Finite-size gap criteria for a 5-state chain with a matrix-product ground state

On an infinite chain with the states |0⟩, |1⟩, |2⟩, |3⟩, |4⟩, Ω has amplitudes ⋯A(s₁)A(s₂)⋯, where
A(0) = [[1,0,−2], [0,1,0], [−1,0,1]]
A(1) = [[0,0,1], [0,0,0], [2,0,2]]
A(2) = [[0,0,0], [0,0,1], [0,1,0]]
A(3) = [[0,1,0], [−2,0,0], [0,−1,0]]
A(4) = [[1,0,0], [0,2,0], [1,0,−1]]
In H = Σhᵢ, each h projects 2 adjacent sites on the kernel of their density matrix in Ω. Bound the bulk gap Δ.

All bounds are rounded outwards (lower ones down, upper ones up). The percentage after “at least” comes from the printed bounds, and is rounded down.

The entries of A(s₁)A(s₂) give the 2-site states that occur in Ω:
(1,1): 3|00⟩ − 4|01⟩ − |04⟩ − |10⟩ + 2|11⟩ + |14⟩ − 2|33⟩ + |40⟩ + |44⟩
(1,2): −2|02⟩ + 3|03⟩ + |12⟩ − |13⟩ + |30⟩ + 2|34⟩ + |43⟩
(1,3): −4|00⟩ − 3|01⟩ + 2|04⟩ + |10⟩ + 2|11⟩ − |14⟩ + |32⟩ − 2|40⟩ + |41⟩
(2,1): −2|03⟩ − |20⟩ + 2|21⟩ + |24⟩ − 2|30⟩ − 2|34⟩ − 4|43⟩
(2,2): |00⟩ + 2|04⟩ + |22⟩ − |23⟩ − 2|33⟩ + 2|40⟩ + 4|44⟩
(2,3): |02⟩ + |20⟩ + 2|21⟩ − |24⟩ + 4|30⟩ − 2|31⟩ + 2|42⟩
(3,1): −2|00⟩ + 2|01⟩ + 4|11⟩ + 4|14⟩ − 2|23⟩ + 2|33⟩ + 2|40⟩ − 2|41⟩
(3,2): |02⟩ − 2|03⟩ + 2|12⟩ + |20⟩ + 2|24⟩ − |30⟩ − 2|34⟩ − |42⟩ + 2|43⟩
(3,3): 3|00⟩ + |01⟩ − |04⟩ − 2|10⟩ + 6|11⟩ − 2|14⟩ + |22⟩ − |32⟩ − 3|40⟩ − |41⟩ + |44⟩
They span 9 of 25 dimensions. Products of length 2 span all 3×3 matrices and 3 sites have exactly 9 zero-energy states. So on any longer stretch those differ only by their end indices, and Ω is the infinite chain's only one. The range of h is the orthogonal complement, spanned by these vectors:
|04⟩ − |32⟩ − |33⟩ − |41⟩ − |44⟩; |04⟩ − |10⟩ − 2|22⟩ − |32⟩; |00⟩ + |04⟩ + 2|10⟩ + |14⟩ + |23⟩ − |40⟩ − |41⟩; |04⟩ − 2|10⟩ − |14⟩ + 2|32⟩ + |40⟩ − |41⟩ − |44⟩; |01⟩ + |11⟩ − |33⟩ + |40⟩ + 3|41⟩ − |44⟩; |10⟩ + |11⟩ − |14⟩ + 2|23⟩ − |32⟩ + |33⟩ + 2|40⟩ + |41⟩; |04⟩ − |10⟩ + |14⟩ + 2|22⟩ − 2|32⟩ + 2|41⟩ − |44⟩; |00⟩ + 2|10⟩ + |11⟩ − 2|14⟩ − |23⟩ + |32⟩ + |33⟩ + 2|40⟩ + |41⟩ − |44⟩
|03⟩ + |13⟩ − |34⟩; |13⟩ − |20⟩ + |24⟩ + |30⟩ + |31⟩; |20⟩ + |21⟩ − |24⟩ + |31⟩ − |42⟩; |12⟩ + |13⟩ − |21⟩ + |30⟩ − |42⟩ − |43⟩; |20⟩ − |21⟩ + |24⟩ + |30⟩ + |31⟩ − |43⟩; |12⟩ − |13⟩ − |20⟩ − |21⟩ − |24⟩ − |34⟩ + |42⟩; 2|02⟩ + |03⟩ + |12⟩ − |13⟩ − |21⟩ − |43⟩; |13⟩ + |20⟩ + |24⟩ − |30⟩ + |34⟩ + 2|42⟩

H² is H plus anticommutators, and only those of overlapping terms can be negative. Projectors obey {h₁,h₂} ≥ −c(h₁ + h₂), where c² is the largest eigenvalue x < 1 of h₁h₂. Its distinct blocks with such an x above 0:
On the 63 states connected to |000⟩ h₁ and h₂ have ranks 40 and 40; x = 0.811
On the 62 states connected to |002⟩ h₁ and h₂ have ranks 40 and 40; x = 0.837
So c ≤ 0.915: H² ≥ (1 − 2c)H has coefficient −0.83 and fails.

Finite-size criteria. Let εₘ be the least nonzero level of m consecutive terms. Here ε₃ ≥ 0.1165, so for weights wⱼ the translates of (Σwⱼhⱼ)² sum to at least ε₃(Σwⱼ)²H/3, by Cauchy–Schwarz. That sum counts the products of terms n apart with weight qₙ = Σwⱼwⱼ₊ₙ. Compared with q₁H², it lacks only products of commuting terms, which are ≥ 0, and h² = h bounds its excess.
Knabe's flat weights: w = (1, 1, 1), q = (3, 2, 1), so 2H² + H ≥ (3²/3)·0.1165H, which is empty unless ε₃ > 1/3.
Gosset and Mozgunov's j(m + 1 − j): w = (3, 4, 3), q = (34, 24, 9), so 24H² + 10H ≥ (10²/3)·0.1165H, which is empty unless ε₃ > 3/10.

The transfer map E(X) = ΣA(s)XA(s)ᵀ is [[2,−2,1,−2,5], [0,0,−1,4,0], [4,0,5,0,1], [0,4,−1,0,0], [6,2,2,2,6]] on X₁₁,X₁₃,X₂₂,X₃₁,X₃₃ and [[3,−2,0,−2], [−2,3,−2,0], [2,1,−1,1], [1,2,1,−1]] on X₁₂,X₂₁,X₂₃,X₃₂. From (x + 4)(x − 2)(x² − x + 6)(x² − 3x − 12)(x³ − 15x² + 38x + 72) = 0 its top eigenvalue is λ = 10.91, with left eigenvector L = [[1,0,0.03675], [0,0.5378,0], [0.03675,0,1.127]] and right R = [[1,0,−0.1343], [0,0.9283,0], [−0.1343,0,1.490]]. The next in modulus is 5.325, so the correlation length is 1.39.

One site has density matrix [[0.31180,−0.06032,0,0,−0.02088], [−0.06032,0.33843,0,0,−0.03569], [0,0,0.05343,−0.02509,0], [0,0,−0.02509,0.11735,0], [−0.02088,−0.03569,0,0,0.17899]]. A single mode Σₓe^(ikx)(Oₓ − ⟨O⟩)Ω is orthogonal to Ω, so Δ is at most its energy f/S, where f and S are the Fourier sums over all x of ⟨O₀†HOₓ⟩ and of the connected Cₓ = ⟨O₀†Oₓ⟩. Cₓ and S come from unrounded values. The 9 best distinct bounds from the |s⟩⟨t|, with k the best multiple of π/2 or π/3 for each O:
O | ⟨O⟩ | C₀, C₁, C₂ | f | k | S | Δ ≤
|0⟩⟨0| | 0.312 | 0.215, 0.0514, 0.0137 | 0.170 + 0.0223 cos k | 0 | 0.361 | 0.533
|0⟩⟨3| | 0 | 0.117, 0.0197, 0.00920 | 0.1168 + 0.01964 cos k | 0 | 0.1944 | 0.702
|0⟩⟨4| | −0.0209 | 0.179, −0.00171, 0.00832 | 0.1941 + 0.03090 cos k | π | 0.2038 | 0.801
|1⟩⟨1| | 0.338 | 0.224, 0.102, 0.0500 | 0.140 + 0.0337 cos k | 0 | 0.623 | 0.279
|1⟩⟨4| | −0.0357 | 0.178, −0.0210, 0.00850 | 0.194 + 0.0284 cos k | π | 0.247 | 0.671
|3⟩⟨3| | 0.117 | 0.104, 0.0133, 0.00594 | 0.12605 + 0.012547 cos k | 0 | 0.15318 | 0.905
|4⟩⟨1| | −0.0357 | 0.337, −0.0210, 0.00850 | 0.4271 + 0.06427 cos k | π | 0.4064 | 0.893
|4⟩⟨2| | 0 | 0.0534, −0.0102, 0.000927 | 0.05735 − 0.01272 cos k | π | 0.07704 | 0.910
|4⟩⟨3| | 0 | 0.117, 0.00541, 0.00162 | 0.1116 − 0.01921 cos k | 0 | 0.1400 | 0.660
Optimizing a plane wave of one tensor B that replaces the A's on 1, 2, 3 sites (36, 180, 900 parameters, 6 s) gives Δ ≤ 0.133, 0.110, 0.109 at k = 0.

The lower bounds from each length follow, but no length makes a finite-size criterion positive. A semidefinite program also looks for a γ for which H² − γH splits into positive m-term pieces and positive distant products, so Δ ≥ γ.
m | largest matrix | εₘ ≥ | unknowns in the program | γ | seconds
2 | 63 | 0.0851 | 72 | fails (≈ −0.43) | 0.1
3 | 313 | 0.1165 | – | not run | 0.1

So Δ ≤ 0.109, and none of these lower bounds is positive. The level ε₃ exceeds Δ by at least 6.8%.